Onsager's lower bound for Cf⁴⁺

The californium ion Cf⁴⁺ has 94 electrons and a fixed nucleus, with H = Σᵢ(−½∇ᵢ² − 98/rᵢ) + W (continuum, nonrelativistic, atomic units), where W sums 1/rᵢⱼ over 4371 pairs. Bound its lowest energy E by replacing W with a one-electron potential.

Bounds are rounded outwards (lower ones down, upper ones up). Gaps and percentages come from the printed numbers.

The Hartree–Fock determinant [Rn] 5f⁸ ⁷F gives E ≤ −29814. Its repulsion, 10968, is a spherical Hartree energy of 11445 less X = 477 for exchange and self-interaction. Dropping W leaves hydrogenic shells with 2, 8, 18, 32 and 34 electrons, so E ≥ −98²(2/2 + 8/8 + 18/18 + 32/32 + 34/50) ≥ −44947.

Smear each electron into a unit cloud ∝ exp(−|x − xᵢ|²/s²). By Newton's theorem two clouds repel by at most 1/rᵢⱼ, and the 94 clouds minus any screening charge σ have positive Coulomb energy, a square that we drop. If σ is a sum of Gaussians with charges q and radii a,

W ≥ Σᵢu(rᵢ) − D,  u(r) = Σq erf(r/√(a² + s²))/r − 1/(√(2π)s),  D = ΣΣqq′/√(π(a² + a′²)).

The electrons are now independent, so E is at least the sum of the 94 lowest levels of −½∇² − 98/r + u, less D. One Gaussian, with q = 72, a = 0.21 and s = 0.055, makes u = 72 erf(r/√0.047125)/r − 1/(0.055√(2π)) and D = 72²/(0.21√(2π)) ≤ 9848.18. Sturm counts bound the levels from below, per electron: 1s² −4435.84, 2s² −844.68, 2p⁶ −841.56, 3s² −217.26, 3p⁶ −211.52, 3d¹⁰ −199.35, 4s² −65.23, 4p⁶ −60.41, 4d¹⁰ −50.06, 5s² −35.27, 5p⁶ −33.35, 4f¹⁴ −32.99, 5d¹⁰ −29.56, 6s² −24.02, 5f¹⁴ −23.81, so E ≥ −21710.54 − 9848.18 ≥ −31559.

Mean radii run from 0.015 to 1.7, so let each electron take, at each r, the allowed s that makes u largest. Each row refits the parameters (the first four rows start from the later ones), and its gap is measured from −29814.

Gaussians in σ | total charge | allowed widths | E ≥ | gap | gap/X | seconds
1 | 72 | 0.055 | −31559 | 1745 | 3.66 | 1
5 | 94.2 | 0.043 | −30856 | 1042 | 2.18 | 2
6 | 94.1 | 0.025, 0.092 | −30480 | 666 | 1.40 | 1
6 | 94 | 0.02, 0.052, 0.16 | −30382 | 568 | 1.19 | 2
1 | 69.4 | all | −31248 | 1434 | 3.01 | 0.8
2 | 83.6 | all | −30424 | 610 | 1.28 | 1
3 | 91.4 | all | −30302 | 488 | 1.02 | 3
4 | 92.5 | all | −30280 | 466 | 0.977 | 4
5 | 92.9 | all | −30278 | 464 | 0.973 | 5
6 | 94 | all | −30278 | 464 | 0.973 | 4

Of the first row's gap, more Gaussians alone remove 40%, free widths alone 18%, and both 73%.

With the single width 0.043, (q, a) = (4.2, 0.047), (14.9, 0.089), (33.6, 0.23), (26.9, 0.59), (14.6, 1.3) gives D ≤ 10883.54 and, per electron, the lower bounds 1s² −4344.69, 2s² −783.34, 2p⁶ −772.34, 3s² −204.56, 3p⁶ −195.09, 3d¹⁰ −173.62, 4s² −59.41, 4p⁶ −54.47, 4d¹⁰ −44.17, 4f¹⁴ −28.93, 5s² −20.70, 5p⁶ −18.67, 5d¹⁰ −14.84, 6s² −11.54, 6p⁶ −10.98, 5f⁸ −10.40, so E ≥ −19972.30 − 10883.54 ≥ −30856.

The last row's (q, a) = (1.5, 0.014), (5, 0.039), (14.1, 0.094), (33.5, 0.24), (30.9, 0.64), (9, 1.4) gives D ≤ 11380.40 (the unrounded sum of self-energies near 64.1, 256, 844, 1865, 595, 23.1 and cross terms near 204, 251, 236, 81.7, 10.9, 782, 777, 272, 36.3, 2068, 760, 102, 1709, 240, 204). At a few radii, with one term for each Gaussian and the smeared electron's self-energy last, adding the terms as rounded:

r | best s | u(r) | screened charge 98 − ru
0.01 | 0.011 | 86 + 136 + 167 + 157 + 54 + 7 − 36 = 571 | 92.3
0.03 | 0.017 | 47 + 114 + 161 + 156 + 54 + 7 − 23 = 516 | 82.5
0.1 | 0.035 | 15.0 + 49.7 + 118.6 + 147.5 + 54.0 + 7.2 − 11.4 = 380.6 | 59.9
0.3 | 0.083 | 5.0 + 16.7 + 47.0 + 101.1 + 50.4 + 7.1 − 4.8 = 222.5 | 31.3
1 | 0.29 | 1.50 + 5.00 + 14.10 + 33.49 + 29.54 + 6.10 − 1.38 = 88.35 | 9.7
3 | 1.2 | 0.50 + 1.67 + 4.70 + 11.16 + 10.28 + 2.94 − 0.33 = 30.92 | 5.2

Its lowest levels, beside those of the bare nucleus:

subshell | electrons | −98²/2n² | level ≥ | running sum
1s | 2 | −4802 | −4244.88 | −8489.76
2s | 2 | −1201 | −753.06 | −9995.88
2p | 6 | −1201 | −732.44 | −14390.52
3s | 2 | −534 | −197.00 | −14784.52
3p | 6 | −534 | −186.29 | −15902.26
3d | 10 | −534 | −165.69 | −17559.16
4s | 2 | −300 | −53.41 | −17665.98
4p | 6 | −300 | −48.24 | −17955.42
4d | 10 | −300 | −38.38 | −18339.22
4f | 14 | −300 | −24.57 | −18683.20
5s | 2 | −192 | −13.37 | −18709.94
5p | 6 | −192 | −11.24 | −18777.38
5d | 10 | −192 | −7.39 | −18851.28
6s | 2 | −133 | −3.39 | −18858.06
5f | 14 | −192 | −2.76 | −18896.70

So E ≥ −18896.70 − 11380.40 ≥ −30278, and the gap of 464 is 1.6% of the upper bound's size and 4.2% of the repulsion. Compared with the determinant, the lowest filling has 6 more in 5f, with 6 fewer in 6p. Deleting each Gaussian in turn, without refitting, costs 72, 369, 1373, 2889, 802 and 31.

Evaluating each step in the determinant splits the gap (uncertified):

source | first row | last row
smearing | 683 | 201
square: clouds about their spherical mean | 391 | 258
square: that mean minus σ | 550 | 2
the rest: orbital relaxation, mesh and rounding | 121 | 3

The hole energy, u minus the potential of σ, stands in for exchange. Per electron:

orbital | ⟨r⟩ | s there | exchange | hole energy | ratio
1s | 0.015 | 0.012 | −34.6 | −52.7 | 1.5
2s | 0.064 | 0.026 | −14.6 | −25.2 | 1.7
2p | 0.054 | 0.023 | −14.5 | −27.9 | 1.9
3s | 0.16 | 0.050 | −7.59 | −13.7 | 1.8
3p | 0.15 | 0.047 | −7.46 | −14.4 | 1.9
3d | 0.13 | 0.042 | −7.32 | −15.3 | 2.1
4s | 0.34 | 0.093 | −4.14 | −7.54 | 1.8
4p | 0.33 | 0.090 | −3.99 | −7.66 | 1.9
4d | 0.33 | 0.090 | −3.72 | −7.71 | 2.1
4f | 0.31 | 0.085 | −3.32 | −7.67 | 2.3
5s | 0.68 | 0.19 | −1.97 | −3.74 | 1.9
5p | 0.71 | 0.20 | −1.82 | −3.64 | 2.0
5d | 0.77 | 0.22 | −1.49 | −3.33 | 2.2
5f | 0.99 | 0.29 | −1.07 | −2.55 | 2.4
6s | 1.5 | 0.49 | −0.680 | −1.47 | 2.2
6p | 1.7 | 0.58 | −0.545 | −1.31 | 2.4

Summed over the determinant's electrons, hole energies overshoot exchange by 36, 102, 134, 130, 45 and 6.2 in shells n = 1, 2, 3, 4, 5 and 6. The gap is 186 times the 6p orbital's binding energy, 2.50, far too coarse for ionization energies.